Ground state of 9 particles with the Yukawa repulsion exp(−r)/r in a 2D quartic trap

9 identical classical particles move in 2 dimensions, each with the energy U = ρ⁴/4 at distance ρ from the centre. Each of the 36 pairs adds v = exp(−r)/r, with r the straight-line distance. Enclose the lowest energy E₀ over all configurations.

Bounds, including the cost of any other n, are rounded outwards (lower ones down, upper ones up). Gaps come from the printed bounds.

The tangent in r² at r = 1.6 gives v ≥ 0.29022 − 0.064079r² (rounded outwards). As Σ_pairs r² ≤ 9 Σρ², each particle is left with U − 0.576711ρ² ≥ −0.3326, and E₀ ≥ 7.45. A regular 9-gon at ρ = 1.15 has the distances 0.787, 1.478, 1.992, 2.265. Unrounded, they give v = 0.5789, 0.1542, 0.06850, 0.04584, with U = 0.43725, so E₀ ≤ 11.563.

The best of 600 numerical descents (8 mirror lines), with its particles grouped by ρ, and with distances and energies from the unrounded positions:
particles | ρ | azimuths φ (°) | nearest r | ΣU | Σv within
1 | 0 | – | 1.182 | 0 | 0
8 | 1.182 | 0 45 90 135 180 225 270 315 | 0.904 | 3.90052920 | 5.05198401
Pairs between rows add 2.07654683. The total, verified and rounded up, gives E₀ ≤ 11.02907.

Let K(x, x′) = Σ_m K_m(ρ, ρ′) cos m(φ − φ′). If each K_m is a positive semidefinite form in a few functions of ρ, then Σ_ij K, with i = j included, is a sum of squares. Subtracting it and sharing the one-body terms among the pairs gives E₀ ≥ 36 min [v − 2K(x, x′) + W(x) + W(x′)] with W = [U − K(x, x)]/8. With functions adapted to the trial configuration above, a semidefinite program picks K at sampled positions, and the minimum is then bounded rigorously on small cells, and far out by the growth of U. Its dual, the relaxed optimum, is a pair distribution that no configuration need have. The table gives its (uncertified) particle count and mean ρ in zones cut midway between the rows above, omitting zones with under 0.01 and merging neighbours whose means nearly coincide. Gaps are relative to 9a|v′(a)| = 7.68, with a = 0.904 the median nearest distance.
functions for m = 0, 1, … | relaxed optimum | lower bound | gap | seconds
2 1 1 | 9 at 1.09 | 9.07 | 26% | 5.5
3 2 1 1 1 | 9 at 1.07 | 10.597 | 5.6% | 5.4
4 3 2 2 2 1 1 | 1.21 at 0.22, 7.79 at 1.19 | 11.0086 | 0.27% | 8.7
6 4 4 3 3 2 2 2 1 1 | 1 at ≈0, 8 at 1.18 | 11.02806 | 0.013% | 12

A harmonic costs nothing on a thin ring where its own sum vanishes. On the trial's largest row, the unrounded angles give Σ_ij cos m(φ − φ′) = 0, 0, 0, 0, 0, 0, 0, 64, 0 for m = 1 to 9. Most of the best kernel's gap of 0.00101 is lost in passing from sampled positions to whole cells.

The number n of particles with ρ < 0.5625 is 1 in the trial and 1 in the best kernel's relaxed optimum. Once n is fixed, pairs with two, one or no particles there can have separate minima. For n = 1 a new kernel gives 8 × 0.31217715 + 28 × 0.30467059 ≥ 11.02819. One more kernel is made for n = 0 and one for n = 2 to 9 together (23 s in all), and each n takes the best bound from any kernel, the earlier ones included:
n | E, at least
0 | 11.24483
1 | 11.02819
2 | 11.21901
3 | 11.47497
4 to 9 | 11.76437
Every ground state thus has n = 1, and any other n costs at least 0.18 more. In all, 11.02819 ≤ E₀ ≤ 11.02907, a gap of 0.011% against the tangent's 47%.